Rydberg blockade on a 23-site fragment of the simple cubic lattice, at detuning Δ = 1

Among 23 atoms, the blockaded pairs are 1–2, 1–3, 1–8, 2–4, 2–9, 3–4, 3–11, 4–5, 4–6, 4–12, 5–7, 5–13, 6–7, 6–15, 7–16, 8–9, 8–11, 9–10, 9–12, 9–17, 10–13, 10–18, 11–12, 11–14, 11–19, 12–13, 12–15, 12–20, 13–16, 13–21, 14–15, 14–22, 15–16, 15–23, 17–18, 17–20, 18–21, 19–20, 19–22, 20–21, 20–23, 22–23. No such pair may be doubly excited. In units of half the Rabi frequency, H = −Σ σˣᵢ − Δk on the allowed configurations, where k counts excited atoms and Δ = 1. Bound the lowest energy E₀.

Bounds, including those on Hψ/ψ, ⟨k⟩ and the cliques' levels, are rounded outwards (lower ones down, upper ones up). Widths come from the printed bounds.

Keeping the blockade only inside the cliques {1,8}, {2,4}, {3,11}, {5,7}, {6}, {9,17}, {10}, {12,13}, {14}, {15,16}, {18,21}, {19,22}, {20,23} enlarges the space, which can only lower the energy. Each clique is then a superatom whose drive grows as √size, with lowest level −(1 + √(1 + 4×2))/2 = −2 and −(1 + √(1 + 4×1))/2 > −1.619, so E₀ ≥ −10×2 − 3×1.619 = −24.857.

Off-diagonal elements are ≤ 0, so E₀ ≥ min Hψ/ψ for any ψ > 0 (Barta). The N(k) configurations with k excitations leave at most F(k) atoms free to be excited. Take ψ = 1.08ᵏ. Then Hψ/ψ (last column) is lowest for an excited set that leaves the most free:
k | N | F | −k/1.08 − k − 1.08F ≥
0 | 1 | 23 | −24.84
1 | 23 | 19 | −22.45
2 | 211 | 17 | −22.22
3 | 1012 | 16 | −23.06
4 | 2801 | 13 | −21.75
5 | 4714 | 11 | −21.51
6 | 5073 | 10 | −22.36
7 | 3764 | 8 | −22.13
8 | 2106 | 6 | −21.89
9 | 939 | 5 | −22.74
10 | 327 | 4 | −23.58
11 | 82 | 2 | −23.35
12 | 13 | 1 | −24.2
13 | 1 | 0 | −25.04
So this ψ gives E₀ ≥ −25.04. From above, ψ = 2ᵏ weights the rows by N×4ᵏ, mostly k = 6 (1.4%), k = 7 (4.3%), k = 8 (9.6%), k = 9 (17.0%), k = 10 (23.7%), k = 11 (23.8%), k = 12 (15.1%) and k = 13 (4.6%). The unrounded weights give ⟨k⟩ ≥ 10.112, so E₀ ≤ −(1 + 2/2)⟨k⟩ ≤ −20.22.

Now let ψ be any function of k. Barta gives E₀ ≥ −22.54 if every ratio r(k) = ψ(k+1)/ψ(k) has F(k)r(k) ≤ 22.54 − k − k/r(k−1). Rounding each down:
  r(0) = 22.54/23 → 0.98
  r(1) = (22.54 − 1 − 1/0.98)/19 → 1.079
  r(2) = (22.54 − 2 − 2/1.079)/17 → 1.099
  r(3) = (22.54 − 3 − 3/1.099)/16 → 1.05
  r(4) = (22.54 − 4 − 4/1.05)/13 → 1.133
  r(5) = (22.54 − 5 − 5/1.133)/11 → 1.193
  r(6) = (22.54 − 6 − 6/1.193)/10 → 1.151
  r(7) = (22.54 − 7 − 7/1.151)/8 → 1.182
  r(8) = (22.54 − 8 − 8/1.182)/6 → 1.295
  r(9) = (22.54 − 9 − 9/1.295)/5 → 1.318
  r(10) = (22.54 − 10 − 10/1.318)/4 → 1.238
  r(11) = (22.54 − 11 − 11/1.238)/2 → 1.327
  r(12) = (22.54 − 12 − 12/1.327)/1 → 1.497
and finally 22.54 − 13 − 13/1.497 ≈ 0.86 ≥ 0. This is a tridiagonal eigenproblem with squared off-diagonals (k+1)F(k) = 23, 38, 51, 64, 65, 66, 70, 64, 54, 50, 44, 24, 13. Rayleigh's upper bound replaces F(k) by its mean (k+1)N(k+1)/N(k), giving 23, 2²×211/23 ≈ 36.7, 3²×1012/211 ≈ 43.2, 4²×2801/1012 ≈ 44.3, 5²×4714/2801 ≈ 42.1, 6²×5073/4714 ≈ 38.7, 7²×3764/5073 ≈ 36.4, 8²×2106/3764 ≈ 35.8, 9²×939/2106 ≈ 36.1, 10²×327/939 ≈ 34.8, 11²×82/327 ≈ 30.3, 12²×13/82 ≈ 22.8, 13²×1/13 ≈ 13.0.

Or each excited atom brings its own factor:
atoms | neighbours | factor | true occupation ≈
1, 7, 18, 22 | 1: {2,3,8} | 0.74 | 0.002
2, 3, 5, 6, 8, 10, 14, 16, 17, 19, 21, 23 | 2: {1,4,9} | 1.24 | 0.72
4, 9, 11, 13, 15, 20 | 4: {2,3,5,6,12} | 0.74 | <0.0001
12 | 12: {4,9,11,13,15,20} | 1.24 | 0.72
Of the 21,067 configurations, none is worse than the first of these three:
  none excited, all free: −10×0.74 − 13×1.24 ≥ −23.520
  {1,4,7,9,11,13,15,18,20,22} excited, none free: −10 − 10/0.74 ≥ −23.514
  {2,3,5,6,8,10,12,14,16,17,19,21,23} excited, none free: −13 − 13/1.24 ≥ −23.484
So E₀ ≥ −23.520, against −25.04 with one factor.

Barta's and Rayleigh's bounds, each optimized separately, with parameters counted after symmetry and widths relative to the 8.0593 that driving provably gains below −13:
  ψ(k), from the two tridiagonal eigenvalues (13 parameters): [−22.5348, −20.2449], 28%
  a factor per excited atom (4 parameters): [−23.5009, −21.0583], 30%
  × a function of k (16 parameters, 0.2 s): [−21.8474, −21.0584], 9.8%
  × a factor per free atom (20 parameters, 0.6 s): [−21.1112, −21.0593], 0.64%
  × second-neighbour pair factors (27 parameters, 0.8 s): [−21.0701, −21.0593], 0.13%
  eigenvector (all 21,067 configurations): [−21.0594, −21.0593]

Eigenvectors also give E₀ ≥ −18.8044 at Δ = 0.75 and −23.469 at 1.25. By concavity in Δ, the ground state's ⟨k⟩ lies between 4(21.0593 − 18.8044) = 9.0196 and 4(23.469 − 21.0593) = 9.6388.